Casimir bounds for Ni₈Cr₆Cu as a centred cube with capped faces and no cube edges

Sites 1…8 are Ni²⁺ (s = 1); sites 9…14 are Cr³⁺ (s = 3/2); site 15 is Cu²⁺ (s = 1/2). H = Σ J Sᵢ·Sⱼ over 32 bonds (model values, cm⁻¹):
J = 20 on 1–15, 2–15, 3–15, 4–15, 5–15, 6–15, 7–15, 8–15
J = 16 on 1–9, 1–11, 1–13, 2–10, 2–11, 2–13, 3–9, 3–12, 3–13, 4–10, 4–12, 4–13, 5–9, 5–11, 5–14, 6–10, 6–11, 6–14, 7–9, 7–12, 7–14, 8–10, 8–12, 8–14
Bound E₀, the lowest of its 5.4×10⁷ energies, by splitting H into solvable pieces.

Bounds, including those in the coupled state's steps, are rounded outwards (lower ones down, upper ones up). Gaps, the slack and its shares come from the printed numbers.

If H is a sum of pieces, E₀ is at least the sum of their lowest eigenvalues. S(A) sums the spins on the sites A, so S(A)² = Σ s(s+1) + 2Σ Sᵢ·Sⱼ. Two such spins of sizes a and b, coupled to c (written a ⊗ b → c), have S(A)·S(B) = [c(c+1) − a(a+1) − b(b+1)]/2. Images are under the 48 symmetries generated by (3 5)(4 6)(11 13)(12 14), (2 3)(6 7)(9 11)(10 12) and (1 2)(3 4)(5 6)(7 8)(9 10).

Minimizing each bond, E₀ ≥ −24×16×1×(3/2 + 1) − 8×20×(1/2)×(1 + 1) = −1120. That would need S₁₅·S(1…8) = −8×1 = −8, below its minimum −4.5.

A star is a site with some of its neighbours. A linear program shares the couplings among stars:
  4 S₁₅·S(1…8) ≥ −4×(1/2)×(8 + 1) = −18
  16 S₁·S(9,11,13,15) ≥ −16×1×(5 + 1) = −96 [8 images]
Pairs in several pieces get their full J: 16 + 4 = 20 on 1–15 (and pairs equivalent by symmetry). So E₀ ≥ −18 − 8×96 = −786. Bicliques such as S(9,15)·S(1,3,5,7) gain nothing.

Any state's mean energy bounds E₀ from above. A collinear state with 9…15 down satisfies every bond and gives −24×24 − 8×10 = −656. In a coupled state Sᵢ acts as gᵢS(A) (projection theorem), with g = 1 at first. Joining A to B adds the energy K times the product S(A)·S(B), where K = Σ J gᵢgⱼ over the bonds between them:
  Align S(2,6) to 2: g = 1/2.
  Align S(3,4,7,8) to 4: g = 1/4.
  Align S(9,11,14,15) to 5: g = 1/10 for s = 1/2 and 3/10 for s = 3/2.
  S₅ with S(9,11,14,15), 1 ⊗ 5 → 4: product (20 − 2 − 30)/2 = −6, K = 3×16×(3/10) + 20×(1/10) = 16.4, energy −98.4; g scales by (2 − 6)/20 = −1/5 and 6/5.
  S(5,9,11,14,15) with S₁₃, 4 ⊗ 3/2 → 11/2: product (35.75 − 20 − 3.75)/2 = 6, K = 0, energy 0; g scales by (20 + 6)/35.75 = 8/11 and 3/11.
  S₁ with S(5,9,11,13,14,15), 1 ⊗ 11/2 → 9/2: product (24.75 − 2 − 35.75)/2 = −6.5, K = 2×16×(72/275) + 16×(3/11) + 20×(24/275) = 3984/275, energy < −94.167; g scales by (2 − 6.5)/24.75 = −2/11 and 13/11.
  S(1,5,9,11,13,14,15) with S₁₀, 9/2 ⊗ 3/2 → 6: product (42 − 24.75 − 3.75)/2 = 6.75, K = 0, energy 0; g scales by (24.75 + 6.75)/42 = 3/4 and 1/4.
  S(1,5,9,10,11,13,14,15) with S(2,6), 6 ⊗ 2 → 4: product (20 − 42 − 6)/2 = −14, K = 2×16×(1/4)×(1/2) + 3×16×(702/3025)×(1/2) + 16×(117/484)×(1/2) + 2×20×(234/3025)×(1/2) > 13.05057, energy < −182.707; g scales by (42 − 14)/20 = 7/5 and −2/5.
  S(1,2,5,6,9,10,11,13,14,15) with S₁₂, 4 ⊗ 3/2 → 11/2: product (35.75 − 20 − 3.75)/2 = 6, K = 0, energy 0; g scales by (20 + 6)/35.75 = 8/11 and 3/11.
  S(1,2,5,6,9…15) with S(3,4,7,8), 11/2 ⊗ 4 → 3/2: product (3.75 − 35.75 − 20)/2 = −26, K = 4×16×(39312/166375)×(1/4) + 2×16×(1/4)×(14/55) + 4×16×(1/4)×(3/11) + 2×16×(1638/6655)×(1/4) + 4×20×(13104/166375)×(1/4) > 13.72485, energy < −356.846.
So E₀ ≤ −98.4 − 94.167 − 182.707 − 356.846 = −732.12, with S = 3/2.

method | certified E₀ | relative gap to −761.90
32 bonds | ≥ −1120.00 | 47%
+ 401 stars | ≥ −786.00 | 3.2%
+ 90 bicliques | ≥ −786.00 | 3.2%
+ mixtures of S(A)², S(B)², S(A)·S(B) on pairs, ≤ 6 connected sites, stars or bicliques (0.1 s) | ≥ −786.00 | 3.2%
SDP, ⟨O†O⟩ ≥ 0 for O linear in the spins (9 moments, <0.1 s) | ≥ −1247.59 | 64%
SDP, O quadratic (192 moments, 0.3 s) | ≥ −764.12 | 0.29%
collinear | ≤ −656.00 | 14%
coupled | ≤ −732.12 | 3.9%
matrix-product state (80 multiplets kept, S = 3/2, 4 s) | ≤ −761.90 | 0

Uncertified ⟨Sᵢ·Sⱼ⟩, averaged over images, in the matrix-product state (coupled state in brackets): −1.76 (−1.68) on 1–9, −0.54 (−0.54) on 1–15. The last split's slack, −761.9 + 786 = 24.1, divides among its pieces by how far their means in that state (from unrounded correlations) exceed their minima:
piece | mean | minimum | share with images
16 S₁·S(9,11,13,15) | −93.07 | −96 | 97%
4 S₁₅·S(1…8) | −17.39 | −18 | 3%